Extended Bose–Hubbard model on the stacked honeycomb lattice at fixed chemical potential: moment bootstrap

Each site of the infinite stacked honeycomb lattice (honeycomb layers directly above one another) holds any number of bosons, n = b†b. A site has 3 in-plane bonds and 2 interlayer bonds.
H = −Σ_in-plane (b_i†b_j + h.c.) − ¼ Σ_interlayer (b_i†b_j + h.c.) + (1/3) Σ_in-plane n_i n_j + (1/12) Σ_interlayer n_i n_j + 2 Σ n_i(n_i − 1) − (11/2) Σ n_i.
Bound e, the lowest energy per site over all particle numbers.

Bounds and proved ranges are rounded outwards (lower ends down, upper ends up). Gaps come from the rounded bounds.

For a first lower bound, dropping (b_i − b_j)†(b_i − b_j) ≥ 0 and n_i n_j ≥ 0 from every bond leaves 2n(n − 1) − 9n on each site. For n = 0, 1, 2, … this convex function starts 0, −9, −14, −15, −12, −5, so e ≥ −15.

Trial states give the upper bounds −9.286 from a mean-field product with ⟨n⟩ = 1.97 and |⟨b⟩| = 1.33; −9.360 from a product of clusters of 4 sites.

The bootstrap works with the moments of a large periodic lattice's ground state, which stays a ground state when averaged over the space group, complex conjugation and the global phase. Let 1 be a neighbour of site 0 across an in-plane bond and 2 be a neighbour across an interlayer bond, and average over the choices. Then
e = −(11/2)⟨n⟩ + 2⟨b†²b²⟩ − 3⟨b₀†b₁⟩ − ½⟨b₀†b₂⟩ + ½⟨n₀n₁⟩ + (1/12)⟨n₀n₂⟩.
Minimizing this under constraints that the ground state obeys gives a lower bound. For any operators O, the matrix ⟨O†O′⟩ is positive (positivity), and ⟨[H, O]⟩ = 0 (stationarity). As no O can lower the energy, the matrix G(O, O′) = ½⟨O†[H, O′] + O′†[H, O]⟩ is positive too (stability). For example,
G(b, b) = (11/2)⟨n⟩ − 4⟨b†²b²⟩ + 3⟨b₀†b₁⟩ + ½⟨b₀†b₂⟩ − ⟨n₀n₁⟩ − (1/6)⟨n₀n₂⟩
G(b†, b†) = −11/2 + (11/3)⟨n⟩ + 4⟨b†²b²⟩ − 3⟨b₀†b₁⟩ − ½⟨b₀†b₂⟩ + ⟨n₀n₁⟩ + (1/6)⟨n₀n₂⟩
G(n, n) = 3⟨b₀†b₁⟩ + ½⟨b₀†b₂⟩
G(b², b²) = 7⟨b†²b²⟩ − 8⟨b†³b³⟩ + 6⟨b₀†²b₀b₁⟩ + ⟨b₀†²b₀b₂⟩ − 2⟨b₀†²b₁†b₀²b₁⟩ − (1/3)⟨b₀†²b₂†b₀²b₂⟩
G(b†b², b†b²) = (3/2)⟨b†²b²⟩ − (13/2)⟨b†³b³⟩ − 4⟨b†⁴b⁴⟩ + 6⟨b₀†²b₀b₁⟩ + ⟨b₀†²b₀b₂⟩ − ⟨b₀†²b₁†b₀²b₁⟩ − (1/6)⟨b₀†²b₂†b₀²b₂⟩ + 3⟨b₀†³b₀²b₁⟩ + ½⟨b₀†³b₀²b₂⟩ − ⟨b₀†³b₁†b₀³b₁⟩ − (1/6)⟨b₀†³b₂†b₀³b₂⟩
G(b†², b†²) = −14 + (74/3)⟨n⟩ + 41⟨b†²b²⟩ + 8⟨b†³b³⟩ − 12⟨b₀†b₁⟩ − 2⟨b₀†b₂⟩ + 8⟨n₀n₁⟩ + (4/3)⟨n₀n₂⟩ − 6⟨b₀†²b₀b₁⟩ − ⟨b₀†²b₀b₂⟩ + 2⟨b₀†²b₁†b₀²b₁⟩ + (1/3)⟨b₀†²b₂†b₀²b₂⟩
G(b, b†b²) = (3/2)⟨b†²b²⟩ − 4⟨b†³b³⟩ + 3⟨b₀†²b₀b₁⟩ + ½⟨b₀†²b₀b₂⟩ − ⟨b₀†²b₁†b₀²b₁⟩ − (1/6)⟨b₀†²b₂†b₀²b₂⟩

The first rung is positivity for the operators 1, b₀², b₀³, and b, b† and n on site 0 and its 5 neighbours. Later rungs add stationarity and stability, which grow with the moments in use, and these groups of operators with their adjoints (not counting any that the first rung has):
hops (10 operators): b_i†b_j, n_j on bonds at site 0
far (28 operators): b within two steps
cubics (52 operators): b_i, n_i b_i, n_i b_j, b_i†b_j² on the hops' bonds
pairs (21 operators): b_i², b_i b_j there
quartics (31 operators): b_i†²b_i², b_i†²b_i b_j, n_i n_j there
integers: ⟨O†(n₀ − m)(n₀ − m − 1)O′⟩ is positive, for m = 0…3 and O of degree 2 or less
Each dual certificate is checked in interval arithmetic. Its residual is controlled by a priori bounds ⟨b†ᵏbᵏ⟩ ≤ 3.3, 7.4, 15, 23, … for k = 1, 2, …, which follow from G(bᵏ, bᵏ) ≥ 0.

Each row keeps the earlier constraints. Where there was a choice, the first column shows the gap that each candidate would leave, and the best was taken. Gaps to −9.360 are relative to the size of the best trial state's hopping energy, which is 6.20.
gap if added | added | moments | largest matrix | e ≥ | gap | seconds (other candidates excluded)
– | first rung | 13 | 7 | −11.710 | 38% | 0.03
– | stationarity and stability | 37 | 7 | −11.710 | 38% | 0.04
hops 8.9%, far 38%, cubics 18%, pairs 38%, quartics 38%, integers 37% | hops | 144 | 17 | −9.914 | 8.9% | 0.09
far 8.9%, cubics 6.5%, pairs 7.2%, quartics 6.0%, integers 8.9% | quartics | 314 | 48 | −9.735 | 6.0% | 0.3
far 6.0%, cubics 5.5%, pairs 6.0%, integers 5.9% | cubics | 913 | 48 | −9.702 | 5.5% | 3
far 4.0%, pairs 5.5%, integers 5.5% | far | 1360 | 48 | −9.609 | 4.0% | 5
pairs 4.0%, integers 4.0% | pairs | 1360 | 48 | −9.609 | 4.0% | 5
– | integers | 1360 | 48 | −9.607 | 4.0% | 8
The last rung has 86 stationarity equations. Its gap is 7.3% without stability, 5.9% without cubics, 5.7% without hops, 5.5% without far, 4.9% without quartics and still 4.0% without any one of stationarity, integers or pairs.

Some optimal moments of the first and last rungs follow. They are uncertified, and quantities at an optimum use their unrounded values. Extremizing a moment on the last rung, with the energy held below the best trial state's, proves a range for it. A dash marks a first-rung moment that isn't in e, or a range that wasn't calculated.
moment | first rung | last rung | proved range
⟨n⟩ | 2.13 | 1.99 | 1.87 to 2.07
⟨b†²b²⟩ | 2.40 | 2.74 | 2.36 to 2.99
⟨b₀†b₁⟩ | 2.13 | 1.82 | 1.64 to 1.89
⟨b₀†b₂⟩ | 2.129 | 1.750 | –
⟨n₀n₁⟩ | 4.533 | 3.793 | –
⟨b†³b³⟩ | – | 2.432 | –
At the last optimum, G(b, b†b²)² ≤ G(b, b) G(b†b², b†b²) reads 1.00² ≤ 1.91 × 4.14. The bounds leave open whether the density is exactly 2. In all, −9.607 ≤ e ≤ −9.360. Fitted to the last rung's moments, the operator A ≈ b₀ + 0.4n₀b₀ − 0.55 Σ_in-plane b_j − 0.14 Σ_interlayer b_j + 0.071n₀ Σ_in-plane b_j − 0.0061n₀ Σ_interlayer b_j + 0.012 Σ_in-plane n_j b_j − 0.05 Σ_interlayer n_j b_j has ⟨A†A⟩ = 0.0013 before rounding, against 2.0 for its first term alone, so its square is a nearly tight constraint.

With stationarity, stability, hops, quartics and cubics added, at other chemical potentials:
coefficient of Σ n | e ≥ | trial state's e | ⟨n⟩
−7/2 | −6.12 | −5.81 | 1.42 to 1.70
−9/2 | −7.81 | −7.48 | 1.62 to 1.90
−13/2 | −11.80 | −11.43 | 2.02 to 2.30
−15/2 | −14.09 | −13.70 | 2.22 to 2.49